The form factor and kinetic energy of a valence electron in Hellmann's pseudopotential, for l = 0

One particle moves in the 3D continuum with H = −½∇² + V, where V = −1/r + 2 exp(−2r)/r. Its lowest state with angular momentum l = 0 is ψ, with energy E₀. Enclose the form factor F = ⟨sin(qr)/(qr)⟩ at q = 1/2 and the kinetic energy ⟨T⟩, using trial functions that are exp(−κr) times a polynomial of n terms. Bounds are rounded outwards. Widths are taken from the printed bounds; other table entries, intermediate steps and diagnostics use unrounded values.

The bound τ is rounded up, except where it multiplies another number. The table's energies E and the margin after “within” are rounded up too.

The core term is positive, so V ≥ −1/r, and the second l = 0 level is at least that Coulomb problem's, β = −1/8.

Take the radial trial function φ = (1 + 2r)g, with g = exp(−4r/5). Averages over the density g²r² are [rᵏ exp(−μr)] = (256/125)(k + 2)!/(8/5 + μ)^(k + 3). Hφ = hg, with h = −11/(5r) + 22/25 − 16r/25 + (2/r + 4) exp(−2r). The squared norm is 1 + 15/2 + 75/4 = 109/4, while [(1 + 2r)h] = −44/25 − 88/25 + 21/10 − 6 + 128/405 + 512/729 + 1280/2187 = −828473/109350 ≈ −7.57634 and [h²] ≈ 2.16445. So E ≈ −0.27803, which before rounding leaves the variance σ² ≈ 0.0021282. By Temple and Eckart, φ's angle to ψ has tan θ ≤ τ = σ/(β − E) = 0.046133/0.15303 ≈ 0.3015.

Expanding ⟨ψ|A|φ⟩ about either state shows that their means differ by at most τ(Δ + Δ_ψ), where Δ and Δ_ψ are the standard deviations of A in φ and ψ. For A = sin(r/2)/(r/2), φ has ⟨A⟩ ≈ 0.6595 and ⟨A²⟩ ≈ 0.49958, so Δ = 0.2543. The gap limits ψ's spread: Aψ's excited part has the energy ½⟨A′²⟩, so Δ_ψ² ≤ ⟨A′²⟩/(2(β − E)) ≤ 0.4519², as |A′| ≤ 1/4. So ⟨A⟩ ≤ 0.6595 + 0.3015×(0.2543 + 0.4519) ≈ 0.873, and likewise ⟨A⟩ ≥ 0.446.

Take A = T. For l = 0, the kinetic energy T obeys T/2 − 1/r ≥ −1, so T ≤ 2(H + 1). The error δ = φ − ψ cos θ has ‖δ‖² ≤ τ²/(1 + τ²) = 0.08333 and, by Temple, ⟨δ|H − E₀|δ⟩ = E − E₀ ≤ σ²/(β − E) = 0.01391. So ⟨δ|T|δ⟩ ≤ 2(0.0139 + 0.0833×0.7220) ≈ 0.149. In φ, ⟨A⟩ = 312/2725 ≈ 0.1145, and since √⟨A⟩ is a norm, cos θ √⟨A⟩ in ψ is within 0.385 of 0.3384. That gives [0.000, 0.571].

Each row takes the round κ with the least τ, in a range set by a numerical estimate of ⟨r⟩, with round coefficients up to n = 2 and Ritz vectors beyond, all evaluated in exact rationals. The times leave out the search:
n | κ | ms | E | σ | τ | F in φ | in ψ | ⟨T⟩ in φ | in ψ
1 | 3/8 | 0.4 | −0.248902 | 0.253 | 2.04 | 0.4793 | [−1.29, 1.00] | 0.07031 | [0.0, 16.1]
2 | 4/5 | 0.9 | −0.278030 | 0.0461 | 0.302 | 0.6595 | [0.446, 0.873] | 0.1145 | [0.000, 0.571]
3 | 1 | 2 | −0.281685 | 0.0244 | 0.156 | 0.7214 | [0.617, 0.826] | 0.1463 | [0.031, 0.353]
4 | 3/4 | 4 | −0.281975 | 0.0143 | 0.0910 | 0.7121 | [0.650, 0.774] | 0.1428 | [0.066, 0.250]
6 | 6/5 | 6 | −0.282028 | 0.0131 | 0.0838 | 0.7118 | [0.655, 0.769] | 0.1431 | [0.071, 0.241]
8 | 5/4 | 150 | −0.282034 | 0.00162 | 0.0104 | 0.7117 | [0.704, 0.719] | 0.1430 | [0.132, 0.154]
12 | 7/5 | 22 | −0.282034 | 7.23×10⁻⁵ | 0.000461 | 0.71170 | [0.71138, 0.71202] | 0.14301 | [0.14254, 0.14347]

The last intervals are 0.090% and 0.65% of their middles wide. Finite differences (uncertified) give F = 0.7117 and ⟨T⟩ = 0.1430, and the rest of the spectrum from −0.093, so β keeps 83% of the gap. The worked φ's true tan θ is 0.11, against 0.31. For F, the true Δ_ψ is 0.232, against the last row's bound of 0.447.